A Coulomb centre in an anisotropic trap

A particle in three dimensions has H = p₁² + p₂² + 4p₃² − 1/r + 4x² + y²/16 + 4z², with ħ = 1 and momenta p₁, p₂, p₃ along x, y, z. Enclose its lowest energy E₀.

Bounds are rounded outwards (lower ones down, upper ones up). Gaps and percentages come from the rounded numbers as printed.

Split the coefficient of pᵢ² as sᵢ² + tᵢ². Expanding Σ‖(sᵢ∂ᵢ + κxᵢ/r)ψ‖² ≥ 0 gives Σsᵢ²pᵢ² ≥ (κ/r)Σsᵢ(1 − xᵢ²/r²) − κ², and the last sum is at least that of the two smallest sᵢ, so κ can be set to cancel the Coulomb term. The rest of each kinetic term goes to the trap, as t²p² + w²x² ≥ tw.

All of the kinetic energy: s = (1, 1, 2) needs κ = 1/(1 + 1) = 1/2, so E₀ ≥ −1/4 = −0.25.

One share for all axes: s = (3/5, 3/5, 6/5) leaves t = (4/5, 4/5, 8/5), and needs κ = 1/(3/5 + 3/5) = 5/6, so E₀ ≥ −25/36 + 8/5 + 1/5 + 16/5 = 155/36 > 4.30.

A share for each axis: s = (5/13, 4/5, 10/13) leaves t = (12/13, 3/5, 24/13), and needs κ = 1/(5/13 + 10/13) = 13/15, so E₀ ≥ −169/225 + 24/13 + 3/20 + 48/13 = 57767/11700 > 4.93.

A radial state sees the averages over the axes, 2(−∇² + V) with V = 43r²/32 − 1/(2r); call the bracket's lowest level ε. The state ψ = e^(−a²r²/2) has ⟨rⁿ⁺²⟩/⟨rⁿ⟩ = (n + 3)/(2a²) and ⟨r⟩ = 2/(√π·a), and kinetic energy 3a²/2. So ⟨−∇² + V⟩ = 3a²/2 + 129/(64a²) − a/√π, which has a minimum near a = 1.13, and a = 7/6 gives ε ≤ 49/24 + 1161/784 − 7/(6√π) < 2.87. Hence, from the unrounded value, E₀ ≤ 2ε ≤ 8285/1176 − 7/(3√π) < 5.73.

So 4.93 ≤ E₀ ≤ 5.73, a gap of 23% of the kinetic energy (3.48). Numerically (uncertified) E₀ ≈ 5.180. On the same scale the lower bounds −0.25, 4.30 and 4.93 miss it by 156%, 25% and 7.2%, and the upper by 16%.